Ground-state bootstrap of a soft mode with two components

On the whole of ℝ², with ħ = 1, H = ½(p_x² + p_y²) + V and
  V = (x² + y²) − (x² + y²)² + x²y² + 0.25(x² + y²)³ − x − xy.
Bound the ground energy E₀ on both sides.

Bounds, including derived ones, are rounded outwards (lower ones down, upper ones up). Widths, growth factors and percentages come from the printed numbers, and keep two significant digits.

Expanded, V = 0.25x⁶ + 0.75x⁴y² + 0.75x²y⁴ + 0.25y⁶ − x⁴ − x²y² − y⁴ + x² − xy + y² − x. The partial derivatives of V are
  V_x = 1.5x⁵ + 3x³y² + 1.5xy⁴ − 4x³ − 2xy² + 2x − y − 1
  V_y = 1.5x⁴y + 3x²y³ + 1.5y⁵ − 2x²y − 4y³ − x + 2y
Stationarity, ⟨[H, O]⟩ = 0, gives
  O = xp_x: ⟨p_x²⟩ = 1.5⟨x⁶⟩ + 3⟨x⁴y²⟩ + 1.5⟨x²y⁴⟩ − 4⟨x⁴⟩ − 2⟨x²y²⟩ + 2⟨x²⟩ − ⟨xy⟩ − ⟨x⟩
  O = yp_y: ⟨p_y²⟩ = 1.5⟨x⁴y²⟩ + 3⟨x²y⁴⟩ + 1.5⟨y⁶⟩ − 2⟨x²y²⟩ − 4⟨y⁴⟩ − ⟨xy⟩ + 2⟨y²⟩
  O = p_x: 1.5⟨x⁵⟩ + 3⟨x³y²⟩ + 1.5⟨xy⁴⟩ − 4⟨x³⟩ − 2⟨xy²⟩ + 2⟨x⟩ − ⟨y⟩ − 1 = 0
  O = p_y: 1.5⟨x⁴y⟩ + 3⟨x²y³⟩ + 1.5⟨y⁵⟩ − 2⟨x²y⟩ − 4⟨y³⟩ − ⟨x⟩ + 2⟨y⟩ = 0
So E₀ = ⟨ε⟩, with ε = x⁶ + 3x⁴y² + 3x²y⁴ + y⁶ − 3x⁴ − 3x²y² − 3y⁴ + 2x² − 2xy + 2y² − 1.5x.

Every state has ⟨O†O⟩ ≥ 0, and the ground state also has ⟨O†[H, O]⟩ ≥ 0, as O cannot lower its energy. For O = ∂_x + W, with a polynomial W, these are ⟨P⟩ ≥ 0 and ⟨N⟩ ≥ 0, where
  P = xV_x + W² − W_x, N = ½V_xx − 2WV_x + 0.5|∇W|², and likewise in the other variables.

From below:
  O = ∂_x − 0.64 + 0.28x − 0.63y − 0.03x² + 0.09xy − 0.01y² + 0.35x³ + 0.06x²y + 0.78xy² + 0.21y³: P₁ = 1.6225x⁶ + 0.042x⁵y + 3.5496x⁴y² + 0.2406x³y³ + 2.1336x²y⁴ + 0.3276xy⁵ + 0.0441y⁶ − 0.021x⁵ + 0.0594x⁴y − 0.043x³y² + 0.1266x²y³ + 0.0222xy⁴ − 0.0042y⁵ − 3.8031x⁴ − 0.4128x³y − 1.6301x²y² − 0.867xy³ − 0.2645y⁴ − 0.4648x³ + 0.0114x²y − 1.1174xy² − 0.2562y³ + 1.0668x² − 1.588xy − 0.3703y² − 1.2984x + 0.7164y + 0.1296
  O = ∂_y − 0.16 − 0.58x + 0.92y + 0.23xy + 0.05y² + 0.18x³ + 0.29x²y + 0.09xy² − 0.02y³: P₂ = 0.0324x⁶ + 0.1044x⁵y + 1.6165x⁴y² + 0.045x³y³ + 2.9965x²y⁴ − 0.0036xy⁵ + 1.5004y⁶ + 0.0828x⁴y + 0.1514x³y² + 0.0704x²y³ − 0.0002xy⁴ − 0.002y⁵ − 0.2088x⁴ − 0.0052x³y − 1.5179x²y² + 0.2118xy³ − 4.0343y⁴ − 0.0576x³ − 0.3596x²y + 0.3364xy² + 0.0984y³ + 0.0464x² − 2.3208xy + 2.8904y² − 0.0444x − 0.3944y − 0.8944
  ε − 0.5P₁ − 0.5P₂ = 0.17255x⁶ − 0.0732x⁵y + 0.41695x⁴y² − 0.1428x³y³ + 0.43495x²y⁴ − 0.162xy⁵ + 0.22775y⁶ + 0.0105x⁵ − 0.0711x⁴y − 0.0542x³y² − 0.0985x²y³ − 0.011xy⁴ + 0.0031y⁵ − 0.99405x⁴ + 0.209x³y − 1.426x²y² + 0.3276xy³ − 0.8506y⁴ + 0.2612x³ + 0.1741x²y + 0.3905xy² + 0.0789y³ + 1.4434x² − 0.0456xy + 0.73995y² − 0.8286x − 0.161y + 0.3824
This is 0.21 plus a sum of squares, whose exact Gram matrix has size 10.
Hence E₀ ≥ 0.21.

Give weight 1 to x and y and weight 3 to each momentum. Both conditions, for all O up to a total weight, and stationarity, for products of two such O, form a semidefinite program in the moments. Its least and greatest ⟨H⟩ bound E₀, and its duals are checked exactly. The width between the bounds is relative to the zero-point energy, E₀ − min V ≈ 2.19.

constraints | free moments | lower | upper | width | seconds
⟨V⟩ with position moments only | 27 | −1.6823 | none | — | 0.02
weight 3, without ⟨O†[H, O]⟩ ≥ 0 | 24 | 0.25 | none | — | 0.03
weight 3 (12 operators) | 33 | 0.25 | 1.86 | 0.74 | 0.07
weight 4 (21 operators) | 60 | 0.435 | 0.77 | 0.15 | 0.3
weight 5 (33 operators) | 94 | 0.5023 | 0.551 | 0.022 | 1
weight 6 (51 operators) | 126 | 0.50617 | 0.5095 | 0.0015 | 3
weight 7 (75 operators) | 177 | 0.5064044 | 0.506422 | 8.0×10⁻⁶ | 14
weight 8 (105 operators) | 240 | 0.50640699 | 0.50640718 | 8.7×10⁻⁸ | 54

Trial states give E₀ ≤ 0.595 (Hartree product) and E₀ ≤ 0.50640705 (44 oscillator states a variable). The bootstrap's upper bound passes the first at weight 5.

With constraints left out at weight 5, each bound's distance from the opposite end of the best interval, [0.50640699, 0.50640705], grows by the factor in brackets:

restriction | lower | upper
momenta appear in no product | 0.476 (×7.4) | 1.49 (×22)
no O above weight 3 mixes variables | 0.451 (×13) | 1.04 (×12)
⟨O†O⟩ only without momenta | −0.25 (×180) | 1.20 (×16)
⟨O†[H, O]⟩ ≥ 0 only to weight 4, stationarity kept | 0.4996 (×1.7) | 0.593 (×1.9)
⟨O†O⟩ only to weight 4 | 0.462 (×11) | 0.73 (×5.0)

The same constraints bound other means. The further columns are uncertified.

mean of | certified at weight 5 | a loose optimum at weight 3, without ⟨O†[H, O]⟩ ≥ 0 | Hartree product state
x | [0.702, 0.756] | 0.67 | 0.74
y | [0.238, 0.290] | 0.26 | 0.26
x² | [0.851, 0.897] | 0.81 | 0.85
y² | [0.415, 0.448] | 0.49 | 0.36
xy | [0.209, 0.234] | 0.18 | 0.19
x⁴ | [1.444, 1.538] | 1.59 | 1.37
p_x² | [0.905, 0.955] | 0.75 | 0.93

The variance of x is at least 0.279, so the dipole sum rule makes its polarizability at least 4 × 0.279² ≥ 0.311. A Gaussian with variances 0.25 and 0.28, centred at (0.7, 0.26), gives E₀ ≤ 0.683, above the best upper bound by 8.1% of the zero-point energy. The harmonic approximation min V + ½Σω, with min V ≈ −1.682 and ω ≈ 2.11, 3.82, gives 1.283, which is provably too high.